Density-matrix conditions for a 10-site piece of the triangular lattice in the Hubbard model

The sites, with one orbital each, lie on a triangular grid:

 1   2   3
       4   5   6   7
             8   9
              10

The 15 nearest-neighbour bonds are 1–2–…–7, 8–9–10, 2–4, 3–5, 5–8, 6–8, 6–9, 7–9 and 8–10. The Hamiltonian is H = −t Σ hᵢⱼ + U Σ nᵢ↑nᵢ↓, where hᵢⱼ = Σσ (c†ᵢσ cⱼσ + h.c.) hops along a bond. Here t = 1 and U = 3, so energies are in units of t.

We bound E₀, the lowest energy of this finite lattice model with nine electrons and any spin, by minimizing ⟨H⟩ under conditions that every two-electron density matrix obeys. The dual solutions are verified in interval arithmetic.

Bounds are rounded outwards (lower ones down, upper ones up). Gaps, gains and their percentages come from the printed numbers.

The one-electron levels are −3.388, −2.470, −0.825, −0.618, 0, 1, 1.143, 1.474, 1.618 and 2.065, so nine free electrons leave an open shell, with one in the orbital at 0. The best determinant found gives E₀ ≤ −8.684 and a Lanczos vector of spin 1/2 over 52,920 determinants gives E₀ ≤ −9.739, a correlation energy of 1.055.

Averaged over spin rotations and the four permutations of the sites that preserve H, the one- and two-electron density matrices have 1085 distinct entries, which fix ⟨H⟩ and are tied by ⟨Σnᵢ⟩ = 9 and ⟨c†c(Σnᵢ − 9)⟩ = 0. Condition D asks for ⟨A†A⟩ ≥ 0 for every combination A of products cc, which gives blocks of 55 singlet and 45 triplet pairs. Alone, it lets all 36 electron pairs take the ground state of two electrons with the one-body terms divided by 8. That energy is at least −0.7619 for a singlet and −0.7322 for a triplet, so E₀ ≥ 36×(−0.7619) = −27.4284. This puts 7.67 electrons in one orbital.

Q does the same for c†c†, and G for c†c less a constant, with 100 charge and 100 spin operators. T1 and T2 ask for ⟨A†A + AA†⟩ ≥ 0 with A made of ccc or of c†cc, in which three-electron terms cancel; T2 has 1000 spin-½ and 450 spin-3/2 operators. Symmetry splits the blocks further.

conditions | largest block | seconds | E₀ ≥ | gap/correlation energy
DQ | 32 | 1.0 | −11.829 | 198%
DG | 54 | 1.8 | −10.307 | 54%
DQG | 54 | 2.0 | −10.222 | 46%
DQG + T1 | 147 | 7.4 | −9.992 | 24%
DQG + T2 terms within a bond | 55 | 2.5 | −10.215 | 45%
DQG + T2 terms on any two sites | 148 | 3.3 | −10.115 | 36%
DQG + T1 + T2 | 448 | 99 | −9.868 | 12%
DQG at Sᶻ = ½, without the spin average | 107 | 23 | −10.131 | 37%

The optima found violate the missing conditions by these lowest eigenvalues, for A with a unit vector of coefficients over distinct products of spin orbitals.

optimum | Q (singlet, triplet) | G (charge, spin) | T1 (spin ½, 3/2) | T2 (spin ½, 3/2)
D | −3.4, −3.4 | −9.2, −27 | −3.4, −3.4 | −27, −27
DQ | imposed | −0.29, −0.37 | −0.10, −0.063 | −0.44, −0.40
DG | −0.084, −0.0042 | imposed | −0.10, −0.021 | −0.12, −0.035
DQG | imposed | imposed | −0.042, −0.016 | −0.059, −0.038
DQG + T1 | imposed | imposed | imposed | −0.015, −0.014

A most violated T2 operator at the DQG optimum has 0.5%, 57.0% and 42.5% of its weight on one, two and three sites. Of the 0.354 that T1 and T2 gain together, T1 alone brings 65% and T2 within bonds 2%. Taking one block out of DQG lowers its unrounded bound by 0.318 for G's spin block, 0.127 for D's singlets, 0.082 for Q's singlets, 0.063 for G's charge block and 0.005 for D's triplets, and by under 0.001 for Q's triplets. Some of the uncertified optimal moments compare with the symmetry-averaged trial state's as follows.

moment | DQ | DQG | all five | trial state
⟨n₁⟩ | 0.980 | 0.989 | 0.998 | 1.001
⟨n₂⟩ | 0.939 | 0.936 | 0.945 | 0.942
⟨n₃⟩ | 0.781 | 0.754 | 0.746 | 0.732
⟨n₅⟩ | 0.920 | 0.935 | 0.932 | 0.937
⟨n₆⟩ | 0.903 | 0.897 | 0.898 | 0.902
⟨n₁↑n₁↓⟩ | 0.056 | 0.082 | 0.095 | 0.098
⟨n₂↑n₂↓⟩ | 0.058 | 0.109 | 0.127 | 0.133
⟨n₃↑n₃↓⟩ | 0.013 | 0.056 | 0.068 | 0.071
⟨n₅↑n₅↓⟩ | 0.049 | 0.117 | 0.139 | 0.154
⟨n₆↑n₆↓⟩ | 0.045 | 0.095 | 0.118 | 0.132
⟨h₁₂⟩ | 1.408 | 1.216 | 1.253 | 1.247
⟨h₂₃⟩ | 0.687 | 0.756 | 0.739 | 0.748
⟨h₃₄⟩ | 1.308 | 1.265 | 1.310 | 1.345
⟨h₃₅⟩ | 0.729 | 0.739 | 0.745 | 0.748
⟨h₅₆⟩ | 0.804 | 0.836 | 0.859 | 0.865
⟨S₁·S₂⟩ | −0.800 | −0.368 | −0.367 | −0.353
⟨S₂·S₃⟩ | −0.168 | −0.104 | −0.085 | −0.080
⟨S₃·S₄⟩ | −0.695 | −0.297 | −0.283 | −0.279
⟨S₃·S₅⟩ | −0.176 | −0.089 | −0.074 | −0.067
natural occupation 4 | 1.873 | 1.779 | 1.788 | 1.850
natural occupation 5 | 0.913 | 0.972 | 0.998 | 0.995
natural occupation 6 | 0.127 | 0.161 | 0.155 | 0.136

As U varies, the first three rungs give these lower bounds.

U | best determinant | trial spin | E₀ ≤ | DQ | DG | DQG | last gap/correlation energy
−4 | −23.702 | 1/2 | −24.995 | −145.086 | −26.261 | −26.138 | 88%
1 | −12.569 | 1/2 | −12.697 | −13.185 | −12.778 | −12.758 | 48%
2 | −10.589 | 1/2 | −11.080 | −12.368 | −11.365 | −11.311 | 47%
4 | −7.187 | 1/2 | −8.660 | −11.455 | −9.533 | −9.431 | 52%
8 | −4.732 | 1/2 | −6.305 | −10.678 | −7.998 | −7.854 | 98%
16 | −3.212 | 1/2 | −4.780 | −10.132 | −7.167 | −6.871 | 133%